Two strictly correlated electrons in a triple dot

In the continuous plane, the density ρ is a sum of normalized Gaussians ∝ exp(−a|r − R|²) with centres R on the z axis: weight 0.5 with a = 1 at z = 0, weight 1 with a = 1 at z = 4 and weight 0.5 with a = 2 at z = 6. At distance d the two electrons repel with 1/d. V is the least mean repulsion of any plan, a joint distribution of their positions with density ρ.

Bounds on V are rounded outwards (lower ones down, upper ones up). Percentages come from the printed numbers.

Let s be the distance from the z axis. Each electron has ⟨z⟩ = 3.5, a variance of 5.19 in z, and ⟨s²⟩ = 0.438. The mean d² is at most 4(5.19 + 0.438), which would need a fixed centre of mass. As 1/d is falling and convex in d², V ≥ 0.210, which misses by 24% of V (in percentages, the best upper bound below stands for V). Independent electrons would repel by 0.731 (uncertified).

Putting them on opposite sides of the axis keeps ρ and maximizes d² = (z − z′)² + (s + s′)², which leaves a transport problem in the half-plane of (z, s). On a mesh, a plan that pairs cells gives an upper bound. A bilinear Kantorovich potential with u(r) + u(r′) ≤ 1/d everywhere gives V ≥ ∫ρu. Both allow for the curvature of 1/d, at most 2/d³, inside the cells, and for the density beyond the mesh.
cells | V ≥ | V ≤ | gap/V | time
18×6 | 0.2512 | 0.2789 | 10% | 0.3 s
30×10 | 0.2705 | 0.2763 | 2.1% | 0.5 s
48×16 | 0.27381 | 0.27546 | 0.60% | 3 s
72×24 | 0.27455 | 0.27522 | 0.24% | 22 s
108×36 | 0.274811 | 0.275100 | 0.11% | 250 s

Moving the dots, with their shapes fixed (72×24 cells):
centres | V ≥ | V ≤
0, 1, 1.5 | 0.5270 | 0.5289
0, 2, 3 | 0.4071 | 0.4084
0, 6, 9 | 0.2057 | 0.2062

The rest is uncertified, from the finest mesh. For an electron at a given z, the table has the density per unit length, the mean number to its left, its partner's mean position and distance, u on and off the axis, and half the Hartree potential on the axis, which an independent partner would give. Only the potentials' slopes are comparable.
z | per length | number to the left | partner's z | distance | u, s = 0 | u, s = 0.5 | ½v_H
−1 | 0.10 | 0.04 | 4.0 | 5.1 | −0.068 | −0.069 | 0.42
0 | 0.28 | 0.25 | 4.6 | 4.7 | −0.025 | −0.028 | 0.61
1 | 0.10 | 0.46 | 5.4 | 4.5 | 0.019 | 0.017 | 0.51
2 | 0.02 | 0.50 | 5.6 | 3.8 | 0.078 | 0.074 | 0.47
3 | 0.21 | 0.58 | 5.8 | 3.0 | 0.171 | 0.163 | 0.74
4 | 0.56 | 1.00 | 1.3 | 4.4 | 0.268 | 0.265 | 1.08
5 | 0.26 | 1.43 | 1.1 | 4.3 | 0.225 | 0.222 | 0.91
6 | 0.41 | 1.75 | 3.3 | 2.9 | 0.162 | 0.150 | 0.94

The plan has a correlation coefficient of −0.37 along the axis and −0.89 across it. Its mean d² is 15.82, against the limit of 22.5, and d has mean 3.865 and spread 0.94. With 1.43 electrons below z = 5, both lie on one side of it with probability 0.43; the least possible is 0.43, and independence gives 0.59.